Classical Heisenberg spins on the pyrochlore lattice, with J₁, J₂, J₃′, J₄ and J₅

The infinite pyrochlore lattice has sites (0,0,0), (1,1,0), (1,0,1), (0,1,1), repeated with periods (2,2,0), (2,0,2) and (0,2,2), with metric R² = x² + y² + z². Each site has a classical unit vector S in three dimensions, and H = Σ J Sᵢ·Sⱼ, counting each pair once, with couplings labelled by symmetry class.

class | R² | example | pairs per site
1 | 2 | (0,0,0) to (1,1,0) | 3
2 | 6 | (0,0,0) to (2,−1,1) | 6
3′ | 8 | (0,0,0) to (2,2,0), a site at its midpoint | 3
4 | 10 | (0,0,0) to (−3,1,0) | 6
5 | 14 | (0,0,0) to (3,2,1) | 12

Bound the ground-state energy per site, E₀, for (J₁, J₂, J₃′, J₄, J₅) = (−20, −7, 10, 8, 6), (5, 3, 1, −1, 1), (−6, −2, 2, 3, 3) and (20, 3, 4, −4, 2).

Decimal bounds are rounded outwards (lower ones down, upper ones up). The field that saturates the spins is rounded up, and gaps come from the printed bounds.

The Luttinger–Tisza method relaxes |S| = 1 on every site to ⟨|S|²⟩ = 1 on average. The energy is then a quadratic form in Fourier modes, so E₀ ≥ min λ(k), where λ is the lowest eigenvalue of Λ = ½ Σ J e^(ik·r), summed over the separations r from one sublattice to another. Here k·r = ux + vy + wz, and the sublattices are those of (0,0,0), (0,1,1), (1,0,1) and (1,1,0). The nonzero upper entries are
Λ₁₁ = J₃′(cos(2u+2v) + cos(2u+2w) + cos(2v+2w))
Λ₁₂ = J₁ cos(v+w) + J₂(cos(2u+v−w) + cos(2u−v+w)) + J₄(cos(3v−w) + cos(v−3w)) + J₅(cos(2u+3v+w) + cos(2u+v+3w) + cos(2u−v−3w) + cos(2u−3v−w))
Λ₁₃ = J₁ cos(u+w) + J₂(cos(u+2v−w) + cos(u−2v−w)) + J₄(cos(3u−w) + cos(u−3w)) + J₅(cos(3u+2v+w) + cos(3u−2v+w) + cos(u+2v+3w) + cos(u−2v+3w))
Λ₁₄ = J₁ cos(u+v) + J₂(cos(u−v+2w) + cos(u−v−2w)) + J₄(cos(3u−v) + cos(u−3v)) + J₅(cos(3u+v+2w) + cos(3u+v−2w) + cos(u+3v+2w) + cos(u+3v−2w))
Λ₂₂ = J₃′(cos(2u−2w) + cos(2u−2v) + cos(2v+2w))
Λ₂₃ = J₁ cos(u−v) + J₂(cos(u+v+2w) + cos(u+v−2w)) + J₄(cos(3u+v) + cos(u+3v)) + J₅(cos(3u−v+2w) + cos(3u−v−2w) + cos(u−3v+2w) + cos(u−3v−2w))
Λ₂₄ = J₁ cos(u−w) + J₂(cos(u+2v+w) + cos(u−2v+w)) + J₄(cos(3u+w) + cos(u+3w)) + J₅(cos(3u+2v−w) + cos(3u−2v−w) + cos(u+2v−3w) + cos(u−2v−3w))
Λ₃₃ = J₃′(cos(2u+2w) + cos(2u−2v) + cos(2v−2w))
Λ₃₄ = J₁ cos(v−w) + J₂(cos(2u+v+w) + cos(2u−v−w)) + J₄(cos(3v+w) + cos(v+3w)) + J₅(cos(2u+3v−w) + cos(2u+v−3w) + cos(2u−v+3w) + cos(2u−3v+w))
Λ₄₄ = J₃′(cos(2u+2v) + cos(2u−2w) + cos(2v−2w))

Symmetric points of the zone, with some exact eigenvalues, are:
k₁ = (0°, 0°, 0°): 3J₃′ − J₁ − 2J₂ − 2J₄ − 4J₅ (×3), 3J₁ + 6J₂ + 3J₃′ + 6J₄ + 12J₅
k₂ = (90°, 0°, 0°): J₁ − 2J₂ − J₃′ + 2J₄ − 4J₅ (×2), 2J₂ + 4J₅ − J₁ − J₃′ − 2J₄ (×2)
k₃ = (90°, 45°, 0°): J₁ − 2J₂ − J₃′ (×2), 2J₂ − J₁ − J₃′ (×2)
k₄ = (45°, 45°, 45°): −3J₃′, 2J₁ + J₃′ − 4J₄, J₃′ + 2J₄ − J₁ (×2)

For (−20, −7, 10, 8, 6), in terms of each class's mean C = ⟨Sᵢ·Sⱼ⟩, the energy per site is E = −60C₁ − 42C₂ + 30C₃′ + 48C₄ + 72C₅ ≥ −252. A squared sum of the spins a, b, c, … of a cluster is never negative, and averaging it over the cluster's symmetry images constrains these means. Brackets give the classes of its pairs. Elaborate squares can do better than simple ones, but are listed only where they match the best bound from λ.
On the tetrahedron a (3,0,−1), b (0,0,0), c (1,1,0), d (2,3,1) [bc in class 1; ac, cd in 2; ab in 4; ad, bd in 5], ⟨|a + b − c + d|²⟩ = 4 − 2C₁ − 4C₂ + 2C₄ + 4C₅, so L₁ = 2 − C₁ − 2C₂ + C₄ + 2C₅ ≥ 0.
On the 5-site cluster a (2,1,−1), b (3,−1,0), c (0,0,0), d (2,2,0), e (1,0,1) [ad, ce in 1; ab, ac, ae, be, de in 2; cd in 3′; bc, bd in 4], L₂ = ⟨|b + c + d − a − e|²⟩ = 5 − 4C₁ − 6C₂ + 2C₃′ + 4C₄ ≥ 0.
On (0,0,0), (1,1,0), (2,2,0) [ab, bc in 1; ac in 3′], L₃ = ⟨|a − b + c|²⟩ = 3 − 4C₁ + 2C₃′ ≥ 0.
On the tetrahedron a (3,1,−2), b (0,3,−1), c (0,0,0), d (3,2,1) [ad, bc in 4; ab, ac, bd, cd in 5], ⟨|a + b + c + d|²⟩ = 4 + 4C₄ + 8C₅, so L₄ = 1 + C₄ + 2C₅ ≥ 0.
On the rectangle a (2,1,−1), b (0,0,0), c (2,2,0), d (0,1,1) [ac, bd in 1; ab, cd in 2; ad, bc in 3′], ⟨|a − b − c + d|²⟩ = 4 − 4C₁ − 4C₂ + 4C₃′, so L₅ = 1 − C₁ − C₂ + C₃′ ≥ 0. So E + 91 = 8L₁ + 3L₂ + 8L₃ + 28L₄ + 8L₅ ≥ 0.
In floating point, λ = 24, −24, −16, −62 at the symmetric points. The least found is −67.6156, at k = (46.6°, 46.6°, 0°). A grid of N steps along each reciprocal period misses at most B(2π/N)²/8, where B sums bounds on Λ's second derivatives in those phases. With B = 945/2, the grids N = 8, 64, 8192 (refined only where needed, in interval arithmetic) have the least λ = −67.3480, −67.5969, −67.6156, and so prove E₀ ≥ −103.8, −68.17, −67.6157, in 10 s. The eigenvector there would need |S|² = (1.36, 0.64, 0.64, 1.36) on the sublattices.
Coplanar spins at azimuth k·r + φ on the site at r (one φ for each sublattice), with k = (0°, 46.9°, 46.9°), φ = (0°, 0°, 0°, 0°), all at polar angle 90° (as whenever none is given), have C = (0.611137, 0.125432, −0.042719, −0.206437, −0.174248) and E ≤ −65.6727. So −67.6157 ≤ E₀ ≤ −65.6727. Relative to the size of the upper bound, the gaps were 284% (bonds), 39% (squares) and 3.0% (Luttinger–Tisza). The lower bound used only ⟨|S|²⟩ = 1, so it holds for every mode. The uniform mode has eigenvalue 48, so at magnetization M, E ≥ −67.6157 + 115.6157M², and a field h ≥ 231.24, which adds −hM, saturates the spins.

For (5, 3, 1, −1, 1), E = 15C₁ + 18C₂ + 3C₃′ − 6C₄ + 12C₅ ≥ −54.
On the tetrahedron a (0,0,0), b (−3,1,0), c (−3,0,1), d (0,2,2) [bc in 1; ad in 3′; ab, ac in 4; bd, cd in 5], ⟨|b + c + d − a|²⟩ = 4 + 2C₁ − 2C₃′ − 4C₄ + 4C₅, so L₆ = 2 + C₁ − C₃′ − 2C₄ + 2C₅ ≥ 0.
On the tetrahedron a (3,−1,0), b (0,0,0), c (0,−3,1), d (2,0,2) [ad in 2; bd in 3′; ab, bc in 4; ac, cd in 5], ⟨|a − b + c + d|²⟩ = 4 + 2C₂ − 2C₃′ − 4C₄ + 4C₅, so L₇ = 2 + C₂ − C₃′ − 2C₄ + 2C₅ ≥ 0.
On a (2,1,−1), b (0,0,0), c (2,2,0), d (1,0,1), e (0,1,1), f (1,−1,2) [ac, bd, be, de, df in 1; ab, ad, bf, cd, ce, ef in 2; ae, bc in 3′; af, cf in 5], ⟨|a + b + c + d + e + f|²⟩ = 6 + 10C₁ + 12C₂ + 4C₃′ + 4C₅, so L₈ = 3 + 5C₁ + 6C₂ + 2C₃′ + 2C₅ ≥ 0.
On the tetrahedron a (0,0,0), b (−3,1,0), c (−3,0,1), d (0,1,1) [ad, bc in 1; ab, ac, bd, cd in 4], ⟨|a − b − c + d|²⟩ = 4 + 4C₁ − 8C₄, so L₉ = 1 + C₁ − 2C₄ ≥ 0.
On a (−1,0,−1), b (0,0,0), c (1,1,0), d (−2,−1,1), e (0,2,2) [ab, bc in 1; ac, ad, bd, ce in 2; be in 3′; ae, cd, de in 5], L₁₀ = ⟨|a + b + c + d + e|²⟩ = 5 + 4C₁ + 8C₂ + 2C₃′ + 6C₅ ≥ 0. So E + 273/19 = (27/19)L₆ + (18/19)L₇ + (42/19)L₈ + (12/19)L₉ + (9/19)L₁₀ ≥ 0.
Here λ = −10, −8, −2, −6 at the symmetric points. The least found is −12, at k = (60°, 0°, 0°). With B = 333/4, the grids N = 8, 64, 8192 have the least λ = −11.8219, −11.9976, −12.0000, and so prove E₀ ≥ −18.3, −12.098, −12.0001, in 3 s.
Coplanar spins with k = (60°, 0°, 0°), φ = (0°, 0°, 180°, 180°) have C = (0, −1/2, 0, 1/2, 0) and E = −12. So −12.0001 ≤ E₀ ≤ −12. The gaps were 350% (bonds), 20% (squares) and 0.00083% (Luttinger–Tisza, all from the grid and rounding).

For (−6, −2, 2, 3, 3), E = −18C₁ − 12C₂ + 6C₃′ + 18C₄ + 36C₅ ≥ −90. Better, E + 33 = 6L₁ + 3L₃ + 12L₄ ≥ 0.
Here λ = −2, −10, −4, −22 at the symmetric points. The least found is −23.9633, at k = (65.8°, 0°, 0°). With B = 189, the grids N = 8, 64, 8192 have the least λ = −23.8805, −23.9575, −23.9633, and so prove E₀ ≥ −38.5, −24.19, −23.9634, in 20 s.
Coplanar spins with k = (65.8°, 0°, 0°), φ = (0°, 0°, 0°, 0°) have C = (0.606615, 0.051973, −0.109284, 0.151894, −0.402748) and E ≤ −23.9632. So −23.9634 ≤ E₀ ≤ −23.9632. The gaps were 276% (bonds), 38% (squares) and 0.00083% (Luttinger–Tisza, all from the grid and rounding).

For (20, 3, 4, −4, 2), E = 60C₁ + 18C₂ + 12C₃′ − 24C₄ + 24C₅ ≥ −138.
On the regular tetrahedron a (0,0,0), b (1,1,0), c (1,0,1), d (0,1,1) [all pairs in class 1], ⟨|a + b + c + d|²⟩ = 4 + 12C₁, so L₁₁ = 1 + 3C₁ ≥ 0.
On a (0,−1,−1), b (−1,0,−1), c (0,0,0), d (1,1,0), e (2,2,0), f (1,0,1) [ab, ac, bc, cd, cf, de, df in 1; ad, af, bd, ef in 2; bf, ce in 3′; ae, be in 5], ⟨|a + b + c + d + e + f|²⟩ = 6 + 14C₁ + 8C₂ + 4C₃′ + 4C₅, so L₁₂ = 3 + 7C₁ + 4C₂ + 2C₃′ + 2C₅ ≥ 0.
On the tetrahedron a (−2,−2,0), b (0,0,0), c (1,0,1), d (0,1,1) [bc, bd, cd in 1; ab in 3′; ac, ad in 5], ⟨|a + b + c + d|²⟩ = 4 + 6C₁ + 2C₃′ + 4C₅, so L₁₃ = 2 + 3C₁ + C₃′ + 2C₅ ≥ 0.
On a (1,1,0), b (3,3,0), c (1,0,1), d (0,1,1), e (2,0,2) [ac, ad, cd, ce in 1; ae, de in 2; ab in 3′; bc, bd, be in 5], L₁₄ = ⟨|a + b + c + d + e|²⟩ = 5 + 8C₁ + 4C₂ + 2C₃′ + 6C₅ ≥ 0. So E + 151/4 = 12L₉ + (7/4)L₁₁ + (9/4)L₁₂ + 3L₁₃ + (9/4)L₁₄ ≥ 0.
Here λ = −14, −6, −18, −24 at the symmetric points. The least found is −25.2213, at k = (54°, 29.6°, 29.6°). With B = 405/2, the grids N = 8, 64, 8192 have the least λ = −25.0500, −25.2167, −25.22126, and so prove E₀ ≥ −40.7, −25.47, −25.2213, in 20 s. The eigenvector there would need |S|² = (0.22, 2.46, 0.66, 0.66) on the sublattices.
Coplanar spins with k = (67.4°, 39.4°, 39.4°), φ = (0°, 180°, −57.2°, 57.2°) have C = (−0.312847, 0.167967, −0.078667, 0.134894, −0.119279) and E ≤ −22.7915. Collinear spins with periods (2,0,2), (2,4,−2), (−2,4,2), pointing along [1,0,0] at (0,0,0), (1,0,1), (0,2,2), (5,1,0), (4,1,1), (3,2,1), (2,3,1), (1,3,2); [−1,0,0] at (1,1,0), (0,1,1), (4,0,0), (2,2,0), (3,3,0), (5,0,1), (1,2,3), (0,3,3), have C = (−1/3, 0, 1/3, 1/3, 0) and E = −24. So −25.2213 ≤ E₀ ≤ −24. The gaps were 475% (bonds), 57% (squares) and 5.1% (Luttinger–Tisza).